Four estimates tested against bounds for Rydberg atoms with blockade on a wheel with eight spokes

The bonds ⟨ij⟩ are 1–2, 1–8, 1–9, 2–3, 2–9, 3–4, 3–9, 4–5, 4–9, 5–6, 5–9, 6–7, 6–9, 7–8, 7–9, 8–9. Each atom is 0 or 1 (excited, at energy δ), and bonded atoms are never both excited. Each allowed flip has amplitude −g. On which side of the lowest eigenvalue E₀ do the usual estimates from three moments of a state φ fall?
  (a) g = 3; δ = −3 on site 9 and −1 elsewhere; φ is built from a configuration of lowest energy
  (b) g = 3; δ = −2 on site 9 and −4 elsewhere; φ is built from a configuration of lowest energy

Bounds are rounded outwards (lower ones down, upper ones up), while estimates and Ritz values are rounded to the nearest. Percentages come from the rounded numbers as printed.

(a) No off-diagonal element is positive, so by Perron–Frobenius some ground state is nonnegative and has every symmetry. Up to the site permutations (1 2 3 4 5 6 7 8) and (1 3)(4 8)(5 7), the amplitudes (with their weights) are ψ₁ on 000000000 (1), ψ₂ on 100000000 (8), ψ₃ on 000000001 (1), ψ₄ on 101000000 (8), ψ₅ on 100100000 (8), ψ₆ on 100010000 (4), ψ₇ on 101010000 (8), ψ₈ on 101001000 (8), ψ₉ on 101010100 (2). The weight w counts the configurations that share an amplitude. H is symmetric for the squared norm Σ wψ², and ⟨H⟩ = Σ wψ(Hψ)/Σ wψ². On the amplitudes, H acts as
  (Hψ)₁ = −24ψ₂ − 3ψ₃
  (Hψ)₂ = −3ψ₁ − ψ₂ − 6ψ₄ − 6ψ₅ − 3ψ₆
  (Hψ)₃ = −3ψ₁ − 3ψ₃
  (Hψ)₄ = −6ψ₂ − 2ψ₄ − 6ψ₇ − 3ψ₈
  (Hψ)₅ = −6ψ₂ − 2ψ₅ − 6ψ₈
  (Hψ)₆ = −6ψ₂ − 2ψ₆ − 6ψ₇
  (Hψ)₇ = −6ψ₄ − 3ψ₆ − 3ψ₇ − 3ψ₉
  (Hψ)₈ = −3ψ₄ − 6ψ₅ − 3ψ₈
  (Hψ)₉ = −12ψ₇ − 4ψ₉

φ = (0, 0, 0, 0, 0, 0, 0, 0, 1) has Hφ = (0, 0, 0, 0, 0, 0, −3, 0, −4) and H²φ = (0, 0, 0, 18, 0, 18, 21, 0, 52). Its means of H, H² and H³ are −8/2, 104/2, −920/2, so its energy is η = −4, with variance σ² = 36 and third central moment κ = 36. In the span of φ and Hφ, the Ritz values are η + y ± √(y² + σ²) with y = κ/(2σ²), here −7/2 ± √(1/4 + 36) ≈ −9.521, 2.521, and φ's squared overlap with the lower state is p = [1 + y/√(y² + σ²)]/2 ≈ 0.542.

For any positive ψ, the lowest level is a weighted average of the entry-by-entry ratios Hψ/ψ, as the overlap of ψ with that nonnegative ground state shows. So the least ratio is a lower bound (Barta), while ⟨H⟩ is an upper bound. ψ = (40, 26, 9, 21, 16, 19, 18, 12, 18) gives Hψ = (−651, −425, −147, −342, −260, −302, −291, −195, −288), with ratios of about −16.275, −16.35, −16.33, −16.29, −16.25, −15.89, −16.17, −16.25, −16. The least gives E₀ ≥ −425/26 ≥ −16.3462, and ⟨H⟩ = (−26040 − 88400 − 1323 − 57456 − 33280 − 22952 − 41904 − 18720 − 10368)/(1600 + 5408 + 81 + 3528 + 2048 + 1444 + 2592 + 1152 + 648) ≤ −16.2392.

Hence −16.3462 ≤ E₀ ≤ −16.2392, a gap of 0.87% of the trial energy's depth below the best unsymmetrized configuration (at −4). Numerically (uncertified) E₀ ≈ −16.2409, so the lower bound has 98% of the slack.

Set against that enclosure, the estimates from φ (with the Ritz values and p unrounded) are
  Weinstein, η − σ: −10.000, above E₀
  Temple, η − σ²/(β − η) with the upper Ritz value for β: −9.521, above E₀
  Davidson, which multiplies the lower Ritz value's gain on η by 2 − p: −12.052, above E₀
  connected moments, η − σ⁴/κ: −40.000, below E₀
Temple's formula has returned the lower Ritz value, an upper bound: it needs a β that is at most the second level. Weinstein's interval η ± σ always holds some level, but here not the lowest.

(b) Now
  (Hψ)₁ = −24ψ₂ − 3ψ₃
  (Hψ)₂ = −3ψ₁ − 4ψ₂ − 6ψ₄ − 6ψ₅ − 3ψ₆
  (Hψ)₃ = −3ψ₁ − 2ψ₃
  (Hψ)₄ = −6ψ₂ − 8ψ₄ − 6ψ₇ − 3ψ₈
  (Hψ)₅ = −6ψ₂ − 8ψ₅ − 6ψ₈
  (Hψ)₆ = −6ψ₂ − 8ψ₆ − 6ψ₇
  (Hψ)₇ = −6ψ₄ − 3ψ₆ − 12ψ₇ − 3ψ₉
  (Hψ)₈ = −3ψ₄ − 6ψ₅ − 12ψ₈
  (Hψ)₉ = −12ψ₇ − 16ψ₉

φ = (0, 0, 0, 0, 0, 0, 0, 0, 1) has Hφ = (0, 0, 0, 0, 0, 0, −3, 0, −16) and H²φ = (0, 0, 0, 18, 0, 18, 84, 0, 292). Its means of H, H² and H³ are −32/2, 584/2, −11360/2, so η = −16, with σ² = 36 and κ = 144. The Ritz values are −14 ± √(4 + 36) ≈ −20.325, −7.675, and p ≈ 0.658.

ψ = (19, 17, 3, 22, 12, 20, 32, 13, 54) gives Hψ = (−417, −389, −63, −509, −276, −454, −738, −294, −1248), with ratios of about −21.95, −22.88, −21, −23.14, −23, −22.7, −23.06, −22.62, −23.11. The least gives E₀ ≥ −509/22 ≥ −23.1364, and ⟨H⟩ = (−7923 − 52904 − 189 − 89584 − 26496 − 36320 − 188928 − 30576 − 134784)/(361 + 2312 + 9 + 3872 + 1152 + 1600 + 8192 + 1352 + 5832) ≤ −23.0007.

Hence −23.1364 ≤ E₀ ≤ −23.0007, a gap of 1.9% of the trial energy's depth below the best unsymmetrized configuration (at −16). Numerically E₀ ≈ −23.0053, so the lower bound has 97% of the slack.

Set against that enclosure, the estimates from φ (with the Ritz values and p unrounded) are
  Weinstein: −22.000, above E₀
  Temple: −20.325, above E₀
  Davidson: −21.803, above E₀
  connected moments: −25.000, below E₀